The ground-state spin of Fe₈ as a sulfide-bridged singly bridged double cubane

All 8 sites are Fe³⁺ (s = 5/2). H = Σ J Sᵢ·Sⱼ over 13 bonds (model values, cm⁻¹):
J = 400 on 1–4, 2–4, 3–4, 4–5, 5–6, 5–7, 5–8
J = 300 on 1–2, 1–3, 2–3, 6–7, 6–8, 7–8
Without diagonalizing, which total spin from 0 to 20 has the least energy E(S)? M is the total Sᶻ.

Bounds are rounded outwards (lower ones down, upper ones up). Differences and the percentage come from the printed bounds.

Lieb–Mattis fails on the loop 1–2–3–1, with its 3 antiferromagnetic bonds. A best collinear state turns 2, 3, 5, 6 down and frustrates 1–4, 2–3, 5–6, 7–8, for an energy −28750 + 2×8750 = −11250 and |M| = 0.

S(A) sums the spins on the sites A, and a ⊗ b → c gives the sizes of two spins and of their sum. In a coupled state Sᵢ acts as gᵢS(A) (projection theorem), with g = 1 at first. Joining A to B adds the energy K times the product S(A)·S(B), where K = Σ J gᵢgⱼ over the bonds between them:
  Align S(3,5) to 5: g = 1/2.
  Align S(4,8) to 5: g = 1/2.
  S₆ with S₇, 5/2 ⊗ 5/2 → 0: product (0 − 8.75 − 8.75)/2 = −8.75, K = 300, energy −2625.
  S(3,5) with S(4,8), 5 ⊗ 5 → 0: product (0 − 30 − 30)/2 = −30, K = 3×400×(1/2)×(1/2) = 300, energy −9000.
  S₁ with S₂, 5/2 ⊗ 5/2 → 0: product (0 − 8.75 − 8.75)/2 = −8.75, K = 300, energy −2625.
So min E ≤ −2×2625 − 9000 = −14250, with S = 0. A matrix-product state certifies E(0) ≤ −14354. Any sector with a lower bound above that is out.

Split H − 900M into solvable pieces, whose minima add up to a lower bound. M′ is a piece's own M:
  200 S₄·S₅ is least at 5/2 ⊗ 5/2 → 0: 200×(−8.75) = −1750
  100 S₄·S(1,2,3,5) is least at 5/2 ⊗ 10 → 15/2: 100×(−27.5) = −2750; likewise S₅·S(4,6,7,8)
  150 S(1,2,3,4)² − 900M′ is least at spin 2: 150×6 − 900×2 = −900; likewise S(5,6,7,8)²
Bonds in several pieces get their full J: 300 + 100 = 400 on 1–4; 200 + 2×100 = 400 on 4–5 (and bonds equivalent by symmetry). The pieces' fields total 900 on every site. Subtract the squares' s(s+1) terms, 10500. The sum is −1750 − 2×2750 − 2×900 − 10500 = −19550, so at M = S, E(S) ≥ −19550 + 900S. That reaches −14354 at S ≈ 5.77, and excludes S ≥ 6.

A moment bound minimizes ⟨H⟩ requiring only ⟨O†O⟩ ≥ 0 for spin polynomials O of a given degree (at degree 3, scalars and vectors on connected sites), and that S² acts as S(S+1) in the moments used. Optimality adds two facts about a sector's lowest state: ⟨[H, Sᵢ·Sⱼ×Sₖ]⟩ = 0, and ⟨[O, [H, O]]⟩ ≥ 0 for O = Σ c Sᵢ·Sⱼ. Certified bounds on E(S) (costs are for S = 0), with a dash where one wasn't run:
S | multiplets | degree 1 (5 moments, <0.1 s) ≥ | degree 2 (37, <0.1 s) ≥ | + optimality (37, <0.1 s) ≥ | + degree 3 (111, 0.4 s) ≥ | trial ≤
0 | 2666 | −16042 | −14438 | −14438 | −14432 | −14354
1 | 7700 | −15898 | −14298 | −14297 | −14284 | −14276
2 | 11,900 | −15610 | −14019 | – | – | –
3 | 14,875 | −15178 | −13601 | – | – | –
4 | 16,429 | −14602 | −13027 | – | – | –
5 | 16,576 | −13882 | – | – | – | –
The spins not listed are already excluded.

Degree 1 removes S = 5; degree 2 removes S = 1 to 4. E(0) is enclosed to 78 cm⁻¹ (0.54% of 14354). So the ground state has S = 0, as the collinear state suggests. The lowest level of another spin lies between −14284 + 14354 = 70 and −14276 + 14432 = 156 cm⁻¹ higher.

Uncertified, symmetrized ⟨Sᵢ·Sⱼ⟩ at S = 0 in the last relaxation (trial state in brackets), for one bond of each symmetry class: −2.39 (−2.92) on 1–2, −3.10 (−2.65) on 1–4, −6.72 (−6.87) on 4–5.